Two atoms in a one-dimensional trap with a point barrier

Atoms A and B of masses 3 and 4 move on a continuous line, each in a harmonic trap with ħ = ω = 1, at whose centre sits a fixed point barrier C. Pairs repel by gδ(x − x′), with g(AB) = 1, g(AC) = 0.5 and g(BC) = 1. E is the lowest level of even parity.

Bounds are rounded outwards (lower ones down, upper ones up). Gaps come from the printed numbers.

In mass-scaled coordinates this is a plane oscillator, where a pair of reduced mass μ makes a δ line of strength γ = g√μ: 1√(12/7) = 1.3093 for AB, 0.5√3 = 0.86603 for AC and 1√4 = 2.0000 for BC. Each ordering fills a wedge of angle φ, with cos²φ = (12/7) × 3/3² = 4/7 (40.89°) for BAC, cos²φ = (12/7) × 4/4² = 3/7 (49.11°) for ABC and φ = 90° for ACB. Free levels are 1, 3, 3, 3, 5, 5, 5, 5, …, and hard cores on all three pairs give 1 + 180°/90.00° in ACB, so 1 ≤ E ≤ 3.

In the free state with (0, 0) quanta along and across AB, √π V = 1.3093 + 0.86603 + 2.0000 ≈ 4.175, so first order estimates 1 + 4.175/√π = 3.355, beyond even the hard-core value.

Weinstein weakens each line by letting it act on only n Hermite modes. With G their free resolvent, each negative eigenvalue of 1/γ + G(ε) is a level lifted above ε. Take ε = 2.07 and the mode exp(−x²/2), which leaves 1.57 for the motion across. On one line G = Γ(−0.535)/2Γ(−0.035) = 0.0610. Between lines √π G = Σⱼ C(2j, j) 4⁻ʲ cos²ʲφ/(2j + 1 − ε):
AB and AC: −1/1.07 + (2/7)/0.93 + (6/49)/2.93 + (20/343)/4.93 + (10/343)/6.93 + …, so the whole series gives G = −0.3196
AB and BC: −1/1.07 + (3/14)/0.93 + (27/392)/2.93 + (135/5488)/4.93 + 0.00922/6.93 + …, so G = −0.3801
AC and BC: −1/1.07, so G = −0.5273.
On AB, AC and BC, 1/γ + G = [[0.7638 + 0.0610, −0.3196, −0.3801], [−0.3196, 1.1547 + 0.0610, −0.5273], [−0.3801, −0.5273, 0.5000 + 0.0610]], with eigenvalues −0.017, 1.09 and 1.53. Of one free level under 2.07, none can stay, so E ≥ 2.07. At 2.12, [[0.868, −0.286, −0.349], [−0.286, 1.259, −0.504], [−0.349, −0.504, 0.604]] lifts zero of one, too few.

Rayleigh–Ritz with polynomials in each wedge's polar coordinates gives upper bounds. Gaps are relative to the shift from 1, about 1.24.
n | trial functions | lower | upper | gap | time
1 | 7 | 2.07 | 2.27 | 16% | 0.12 s
2 | 19 | 2.219 | 2.240 | 1.7% | 0.14 s
4 | 61 | 2.2339 | 2.2379 | 0.32% | 0.17 s
8 | 127 | 2.2367 | 2.2379 | 0.097% | 0.26 s
16 | 271 | 2.23748 | 2.23781 | 0.027% | 0.53 s
32 | 433 | 2.23769 | 2.23781 | 0.0097% | 1.4 s
So 2.23769 ≤ E ≤ 2.23781. Eight modes give 1.938 without AB (whose trial ⟨V⟩ is 0.143), 1.919 without AC (whose trial ⟨V⟩ is 0.213) and 1.727 without BC (whose trial ⟨V⟩ is 0.219).

The same methods enclose the other low levels of this symmetry.
level | free | bounds (lower at n = 8) | all cores hard
second | 3 | [3.46077, 3.46091] | 1 + 180°/49.11° ≈ 4.665 in ABC
third | 3 | [3.801715, 3.801721] | 3 + 180°/90.00° ≈ 5.000 in ACB
fourth | 3 | [4.1128, 4.1155] | 1 + 360°/90.00° ≈ 5.000 in ACB
fifth | 5 | [5.020558, 5.020559] | 1 + 180°/40.89° ≈ 5.402 in BAC
sixth | 5 | [5.39764, 5.39795] | 3 + 180°/49.11° ≈ 6.665 in ABC

Scaling all couplings:
g(AB), g(AC), g(BC) | lower at n = 16 | upper
0.1, 0.05, 0.1 | 1.2186455 | 1.2186496
0.5, 0.25, 0.5 | 1.82999 | 1.83015
2, 1, 2 | 2.57789 | 2.57824
10, 5, 10 | 2.90953 | 2.90973